The magnetization curve of a spin-½ Heisenberg strip with four sites and one pentagon per cell

Each cell n ∈ ℤ has spins aₙ, bₙ, cₙ and dₙ of length ½ (ħ = 1), and

H = H₀ − h Sᶻ_total, with H₀ = Σₙ [aₙ·bₙ + dₙ·aₙ₊₁ + aₙ·aₙ₊₁ + bₙ·cₙ + cₙ·dₙ].

Bound M, the ground state's Sᶻ per cell, for h ≥ 0.

Bounds on energies, M and h are rounded outwards (lower ones down, upper ones up). Widths come from the printed bounds.

Let e(h) be the ground-state energy per cell. At h = 1.5, the translates of

K = a₁·b₁ + d₁·a₂ + a₁·a₂ + b₁·c₁ + c₁·d₁ − 0.75 aᶻ₁ − 0.75 aᶻ₂ − 1.5 bᶻ₁ − 1.5 cᶻ₁ − 1.5 dᶻ₁

add up to H. The lowest sectors of K begin at −1.529 for total Sᶻ = −½ (10 states), −2.598 for ½ (10), −(15 + √41)/8 ≈ −2.6754 for 3/2 (5) and −1.75 for 5/2 (1). So e(1.5) ≥ −2.676.

Below, L ≤ e comes in the same way from clusters of up to ten spins, with the best added operator that cancels between translates. These are separate certificates, which are not printed, and L(1.5) = −2.449 improves on the bound from K. A matrix-product state with ⟨H₀⟩ ≤ ε and magnetization m (both rounded safely) gives e ≤ U = ε − hm, rounded up. Reversing all spins shows that M ≥ 0 for h > 0. A ground state at h is a trial state at h′, so (h′ − h)M ≤ U(h) − L(h′), and the best h′ on each side gives the last column. A cluster certificate proves M = 2 for h > 3.225.

h | ε | m | U | L | proved M
0 | −1.7565 | 0 | −1.7565 | −1.777 | within ±0.19
0.25 | −1.7241 | 0.2044 | −1.7752 | −1.804 | 0 to 0.52
0.5 | −1.6203 | 0.5 | −1.8703 | −1.912 | 0.26 to 0.56
0.75 | −1.6203 | 0.5 | −1.9953 | −2.034 | 0.38 to 0.59
1 | −1.6203 | 0.5 | −2.1203 | −2.159 | 0.42 to 0.66
1.25 | −1.6203 | 0.5 | −2.2453 | −2.287 | 0.44 to 0.82
1.5 | −0.5179 | 1.2596 | −2.4073 | −2.449 | 0.49 to 1.55
1.75 | −0.2059 | 1.4547 | −2.7516 | −2.794 | 1.21 to 1.66
2 | −0.0587 | 1.5337 | −3.1261 | −3.178 | 1.35 to 1.70
2.25 | 0.0664 | 1.5926 | −3.5169 | −3.581 | 1.44 to 1.74
2.5 | 0.2028 | 1.65 | −3.9222 | −3.996 | 1.50 to 1.78
2.75 | 0.3709 | 1.714 | −4.3426 | −4.411 | 1.55 to 1.82
3 | 0.6122 | 1.7977 | −4.7809 | −4.827 | 1.60 to 1.88
3.25 | 1.25 | 2 | −5.25 | −5.25 | 2

The trial states stay at m ≈ 1/2 (1/4 of saturation) from h = 0.5 to 1.25, but with U − L up to 0.0417 there, M is held only loosely. The trial state at h = 0.5 has, averaged over n, ⟨aᶻₙ⟩ = 0.036, ⟨bᶻₙ⟩ = 0.234, ⟨cᶻₙ⟩ = −0.004, ⟨dᶻₙ⟩ = 0.234, ⟨aₙ·bₙ⟩ = −0.233, ⟨dₙ·aₙ₊₁⟩ = −0.233, ⟨aₙ·aₙ₊₁⟩ = −0.312, ⟨bₙ·cₙ⟩ = −0.422 and ⟨cₙ·dₙ⟩ = −0.422.

At h = 1, the rows 0.25 and 1.5 give (−1.804 + 2.1203)/0.75 ≤ M ≤ (−2.1203 + 2.449)/0.5. That interval depends on the cluster (a run of sites in the order a₁, b₁, c₁, d₁, a₂, …) as follows.

best of up to three clusters of each length, by the sum of both L | L(0.25) | L(1.5) | M(1) | width, as a part of saturation | time
a₁…a₂ | −1.989 | −2.676 | 0.17 to 1.12 | 48% | 0.08 s
a₁…b₂ | −1.981 | −2.647 | 0.18 to 1.06 | 44% | 0.1 s
d₁…b₃ | −1.971 | −2.615 | 0.19 to 0.99 | 40% | 0.2 s
a₁…d₂ | −1.954 | −2.613 | 0.22 to 0.99 | 39% | 0.5 s
a₁…a₃ | −1.821 | −2.464 | 0.39 to 0.69 | 15% | 2 s
first table (up to 10 spins) | −1.804 | −2.449 | 0.42 to 0.66 | 12% | 8 s

The rounded table can't prove an exactly flat plateau, but it limits how wide one can be. A state of magnetization M has ⟨H₀⟩ ≥ L + hM for every row of the first table. To be a ground state it must lie at or below every trial energy, which is possible only between the fields listed here for chosen values of M.

M | ⟨H₀⟩ ≥ | lowest h | highest h
0 | −1.777 | 0 | (−1.7241 + 1.777)/0.2044 ≤ 0.26
1/2 | −1.659 | (−1.659 + 1.7241)/(0.5 − 0.2044) ≥ 0.22 | (−0.5179 + 1.659)/(1.2596 − 0.5) ≤ 1.51
1 | −0.949 | (−0.949 + 1.6203)/(1 − 0.5) ≥ 1.34 | (−0.2059 + 0.949)/(1.4547 − 1) ≤ 1.64